Sturmian bounds for BeH₂⁵⁺ as a triangle

Nuclei 1–3, of charges 1, 1, 4, are fixed in order around an equilateral triangle of side 2.5 about the origin of the xy plane, with 1 on the x axis. An electron in ℝ³, at distances r₁, r₂, r₃ from them, has H = −½Δ − 1/r₁ − 1/r₂ − 4/r₃ in atomic units. We enclose its ground energy E.

Bounds are rounded outwards (lower ones down, upper ones up), and the ratios Mv/v up for E's lower bound and down for its upper one. Gaps and percentages of −E come from the printed bounds.

The point group C₂v makes the sites within {1,2} equivalent. The table gives the distances Rᵢⱼ, the potential of the other charges Zⱼ, and ⟨H⟩ (rounded up) in each nucleus's own 1s orbital. Distances, overlaps and matrices are shown rounded, but used unrounded.
site | to 1 | to 2 | to 3 | Σ Zⱼ/Rᵢⱼ | 1s energy
1 | 0 | 2.5 | 2.5 | 2.00 | −2.45
3 | 2.5 | 2.5 | 0 | 0.800 | −8.79
Site 3 gives E ≤ −8.79, and merging all 6 units of charge gives E ≥ −18.

In the inner product of −½Δ + k²/2, k/rᵢ = Σₙ Pᵢₙ/n, where Pᵢₙ projects on the n² Sturmians of shell n about site i (hydrogen orbitals, all with exponent k). So H ≥ −k²/2 exactly when K = Σ ZᵢPᵢₙ/n is at most k (Birman–Schwinger). Past shell N, replacing 1/n by 1/(N+1) raises K and gives a lower bound on E, while replacing it by 0 gives an upper bound. As Σₙ Pᵢₙ = 1, either leaves a finite matrix.

For N = 1, K ≤ 3 + ½Σ ZᵢPᵢ₁, and that sum's nonzero eigenvalues are those of Mᵢⱼ = S(Rᵢⱼ)Zⱼ, with the overlap S(R) = (1+kR)e^(−kR). For a positive v, the top one lies between the least and greatest (Mv)ᵢ/vᵢ (Collatz–Wielandt). At k = 5.1, S(2.5) = 4.0×10⁻⁵. With v = 1 the greatest ratio is 4.001. So K ≤ 3 + 4.001/2 ≤ 5.1, and E ≥ −13.005.
For the upper bound, K ≥ Σ ZᵢPᵢ₁. At k = 3.95, S(2.5) = 0.00056. With v = 1 on {3} alone the least ratio is 4.000. So K reaches 4.000 ≥ 3.95, and E ≤ −7.80125.

More shells, with k tuned, give these bounds in interval arithmetic. Only functions invariant under C₂v are needed, as the ground state is positive.
N | functions | tail 6/(N+1) | lower | upper | gap/(−E) | time
1 | 2 | 3 | −12.6 | −8.0 | 53% | 20 ms
2 | 7 | 2 | −10.9 | −8.0 | 33% | 10 ms
3 | 17 | 3/2 | −10.2 | −8.0 | 25% | 20 ms
4 | 33 | 6/5 | −9.69 | −8.01 | 19% | 20 ms
6 | 90 | 6/7 | −9.22 | −8.22 | 11% | 40 ms
8 | 190 | 2/3 | −9.03 | −8.48 | 6.3% | 80 ms
12 | 567 | 6/13 | −8.89 | −8.66 | 2.6% | 0.5 s
16 | 1260 | 6/17 | −8.85 | −8.73 | 1.4% | 2.8 s
18 | 1755 | 6/19 | −8.836 | −8.749 | 0.99% | 5.7 s
From N = 12 to 18 the gap falls like N^−2.4. At N = 18 the printed upper bound still doesn't beat site 3's single orbital, −8.79. An uncertified Ritz calculation in 183 Gaussians gives −8.801.

A cut only misprices the weight beyond it. Here, uncertified, are the N = 18 trial state's weights ⟨Pᵢₙ⟩ in percent, the Gaussians' ⟨1/rᵢ⟩ = −∂E/∂Zᵢ, and the same derivative of the N = 2 lower bound.
site | n=1 | 2 | 3 | 4 | 5 | 6 | 7 | 8 | 9 | n>9 | ⟨1/rᵢ⟩ | at N=2
1 | <0.1 | <0.1 | 0.1 | 0.5 | 3.3 | 10.0 | 14.7 | 10.9 | 8.3 | 52.2 | 0.401 | 1.56
3 | 99.7 | 0.3 | <0.1 | <0.1 | <0.1 | <0.1 | <0.1 | <0.1 | <0.1 | <0.1 | 4.00 | 4.67
So ⟨−½Δ⟩ ≈ −8.801 + 2×0.401 + 4×4.00 ≈ 8.0. Cutting only some sites from 12 shells to 2 drops the lower bound from −8.890 to −10.89 for {1,2} (23% of −E) and −8.890 for {3} (the same to these digits).